Driven Jaynes–Cummings model: fifth level of a sector

A doublet (σz = ±1, σ₊ = σ₋† = |↑⟩⟨↓|) couples to an untruncated oscillator a. In units of a's quantum,
H = a†a + 2.5σz + 1.5(aσ₊ + a†σ₋) + 1.5(σ₊ + σ₋).
Enclose the fifth-lowest eigenvalue E among the states that H connects to |0,↓⟩ (no quanta).

Bounds are rounded outwards (lower ones down, upper ones up). Gaps come from the printed numbers.

aσ₊ annihilates |0,↓⟩, and σ₊ and a†σ₋ alternately generate |0,↓⟩, |0,↑⟩, |1,↓⟩, |1,↑⟩, |2,↓⟩, …. In this chain d(n) = ⟨n|H|n⟩ and β(n) = ⟨n−1|H|n⟩², counting sites from 0.
|j,↓⟩: d(2j) = j − 2.5, β(2j) = 2.25j.
|j,↑⟩: d(2j+1) = j + 2.5, β(2j+1) = 2.25.
Thus d = −2.5, 2.5, −1.5, 3.5, −0.5, 4.5, 0.5, 5.5, … and β = 0, 2.25, 2.25, 2.25, 4.5, 2.25, 6.75, 2.25, ….

For any weight q > 0, a link can lower the energy by at most qψ(n)² + (β/q)ψ(n−1)², by a completed square. So H ≥ diag R, with R(n) = d(n) − q(n) − β(n+1)/q(n+1) and q(0) = 0. For the tail, q(2j) = 0.5j and q(2j+1) = 3 give
R(2j) = j − 2.5 − 0.5j − 0.75 = 0.5j − 3.25,
R(2j+1) = j + 2.5 − 3 − 4.5 = j − 5.
Beyond site 16, R(n) ≥ R(18) = 1.25 ≥ x = −0.303, so there the pivots of H − x, eliminated inwards by p(n) = d(n) − x − β(n+1)/p(n+1), are at least q(n). From q(17) = 3, rounding down:
p(16): 5.803 − 2.25/3 → 5.053
p(15): 9.803 − 18/5.053 → 6.24
p(14): 4.803 − 2.25/6.24 → 4.442
p(13): 8.803 − 15.75/4.442 → 5.257
p(12): 3.803 − 2.25/5.257 → 3.374
p(11): 7.803 − 13.5/3.374 → 3.801
p(10): 2.803 − 2.25/3.801 → 2.211
p(9): 6.803 − 11.25/2.211 → 1.714
p(8): 1.803 − 2.25/1.714 → 0.49
p(7): 5.803 − 9/0.49 → −12.565
p(6): 0.803 + 2.25/12.565 → 0.982
p(5): 4.803 − 6.75/0.982 → −2.071
p(4): −0.197 + 2.25/2.071 → 0.889
p(3): 3.803 − 4.5/0.889 → −1.259
p(2): −1.197 + 2.25/1.259 → 0.59
p(1): 2.803 − 2.25/0.59 → −1.011
p(0): −2.197 + 2.25/1.011 → 0.028
With four negative pivots, Sylvester's law of inertia allows at most four levels below x, so E ≥ −0.303.

Cutting the chain after site 16 can only raise each level (Ritz). At x = −0.301, rounding up:
p(16): 5.801 → 5.801
p(15): 9.801 − 18/5.801 → 6.699
p(14): 4.801 − 2.25/6.699 → 4.466
p(13): 8.801 − 15.75/4.466 → 5.275
p(12): 3.801 − 2.25/5.275 → 3.375
p(11): 7.801 − 13.5/3.375 → 3.801
p(10): 2.801 − 2.25/3.801 → 2.21
p(9): 6.801 − 11.25/2.21 → 1.711
p(8): 1.801 − 2.25/1.711 → 0.486
p(7): 5.801 − 9/0.486 → −12.717
p(6): 0.801 + 2.25/12.717 → 0.978
p(5): 4.801 − 6.75/0.978 → −2.1
p(4): −0.199 + 2.25/2.1 → 0.873
p(3): 3.801 − 4.5/0.873 → −1.353
p(2): −1.199 + 2.25/1.353 → 0.464
p(1): 2.801 − 2.25/0.464 → −2.048
p(0): −2.199 + 2.25/2.048 → −1.1
Five are negative, so E < −0.301.

Likewise, with more digits and enough sites to converge, for levels 1 to 6:
level | uncoupled | lower | upper
1 | −2.5 | −3.1201 | −3.1200
2 | −1.5 | −2.4163 | −2.4162
3 | −0.5 | −1.7169 | −1.7168
4 | 0.5 | −1.0146 | −1.0145
5 | 1.5 | −0.3027 | −0.3026
6 | 2.5 | 0.4223 | 0.4224
Levels 2 and 3 stay at least 0.699 apart.

Levels 4 to 6 have the mean spacing D ≈ 0.718. Each row is a separate certificate, whose pivots keep more digits than the worked ones.
last site kept | lower (pivots) | upper (chain cut there) | gap/D | time
4 | −3.00 (tail) | 4.79 | 11 | 2 ms
6 | −2.00 (tail) | 3.24 | 7.3 | 3 ms
9 | −0.75 (tail) | 0.09 | 1.2 | 3 ms
12 | −0.322 | −0.286 | 0.050 | 3 ms
16 | −0.302695 | −0.302620 | 1.0e-4 | 3 ms
20 | −0.302645705 | −0.302645689 | 2.2e-8 | 3 ms
(tail): set by the least R further out.

The uncertified eigenvector's largest weights are 27% on |3,↓⟩, 25% on |5,↓⟩ and 14% on |4,↓⟩, with ⟨a†a⟩ ≈ 3.83 and ⟨σz⟩ ≈ −0.584.